An image state outside a dielectric in a parallel magnetic field

The image charge is 0.5, and its plane lies β = 3 behind the wall, so v = 0.125/(z + 3). In atomic units H = −½ d²/dz² + V on the continuum z > 0, with a hard wall at 0 and V = −v + 0.000002z², for B = 0.002 and an orbit centred on the wall. Enclose E, the second level.

Bounds are rounded outwards (lower ones down, upper ones up), and coefficients so as to lower each tangent and raise the parabola. Gaps and percentages come from the printed numbers.

Near 0, v ≈ 1/24 − (1/72)z, and far out v ≈ 0.125/z − 0.375/z². Since V ≥ −0.125/z, the Coulomb level with one node, n = 2, gives E ≥ −0.125²/(2·2²) = −1/512. V is convex in 1/z, so it lies above its tangent at z = 25, 0.003271 − 0.1622/z. Hence E ≥ 0.003271 − 0.1622²/(2·2²) ≥ −0.000018. V is concave in z², so it lies below the parabola −0.004461 + 0.000002979z² that touches at z = 38. Its frequency is ω = √0.000005958, so E ≤ −0.004461 + 3.5ω ≤ 0.004083.

Some values, each from the unrounded v:
z | z·v | V | tangent | parabola
1 | 0.0313 | −0.0312 | −0.159 | −0.00446
3 | 0.0625 | −0.0208 | −0.0508 | −0.00443
8 | 0.0909 | −0.0112 | −0.0170 | −0.00427
20 | 0.109 | −0.00463 | −0.00484 | −0.00327
30 | 0.114 | −0.00199 | −0.00214 | −0.00178
50 | 0.118 | 0.00264 | 2.70e-5 | 0.00299
80 | 0.120 | 0.0113 | 0.00124 | 0.0146
200 | 0.123 | 0.0794 | 0.00246 | 0.115

Temple's E ≥ ⟨H⟩ − variance/(ρ − ⟨H⟩) needs a floor ρ under all but two levels. The tangent at z = 35, with n = 3, gives 0.00709 − 0.2776²/(2·3²) ≥ 0.002808. Counting nodes in a staircase below V gives ρ = 0.007.

Lehmann's and Ritz's bounds from z (1 + αz)exp(−αz), with a geometric sequence of α chosen afresh in each row. The moments (uncertified) are Ritz's, and the variance is that of the mixture with the highest Temple bound. Gaps are relative to the last ⟨v⟩.
functions | first α | ratio | ⟨z⟩ | ⟨v⟩ | variance | lower | upper | gap/⟨v⟩ | seconds, given the α
2 | 0.089 | 1.3 | 37.4 | 0.00446 | 3.1e-6 | 0.00210 | 0.00285 | 0.16 | 0.02
3 | 0.11 | 1.2 | 34.6 | 0.00467 | 1.2e-6 | 0.00231 | 0.00259 | 0.060 | 0.02
4 | 0.08 | 1.2 | 34.0 | 0.00469 | 7.6e-7 | 0.00239 | 0.00253 | 0.030 | 0.03
6 | 0.1 | 1.2 | 33.4 | 0.00470 | 6.9e-8 | 0.002475 | 0.002488 | 0.0028 | 0.04
9 | 0.09 | 1.2 | 33.4 | 0.00470 | 6.4e-9 | 0.00248327 | 0.00248422 | 2.0e-4 | 0.05
13 | 0.06 | 1.2 | 33.4 | 0.00470 | 3.5e-10 | 0.002484069 | 0.002484127 | 1.2e-5 | 0.07
18 | 0.08 | 1.2 | 33.4 | 0.00470 | 7.2e-11 | 0.002484107 | 0.002484122 | 3.2e-6 | 0.09

So 0.002484107 ≤ E ≤ 0.002484122. Half of the variance comes from z < 67 with two functions, and from z < 86 with 18. Relative to ⟨v⟩, the earlier lower bounds fall short of the best upper one by 94% (Coulomb) and 53% (tangent).

Some low levels:
level | tangent | parabola | lower | upper
1 | −0.004581 | −0.00183 | −0.0034803 | −0.0034801
2 | −0.000018 | 0.004083 | 0.0024841 | 0.0024842
3 | 0.002808 | 0.008694 | 0.0071578 | 0.0071640
4 | 0.005251 | 0.013028 | 0.011530 | 0.011562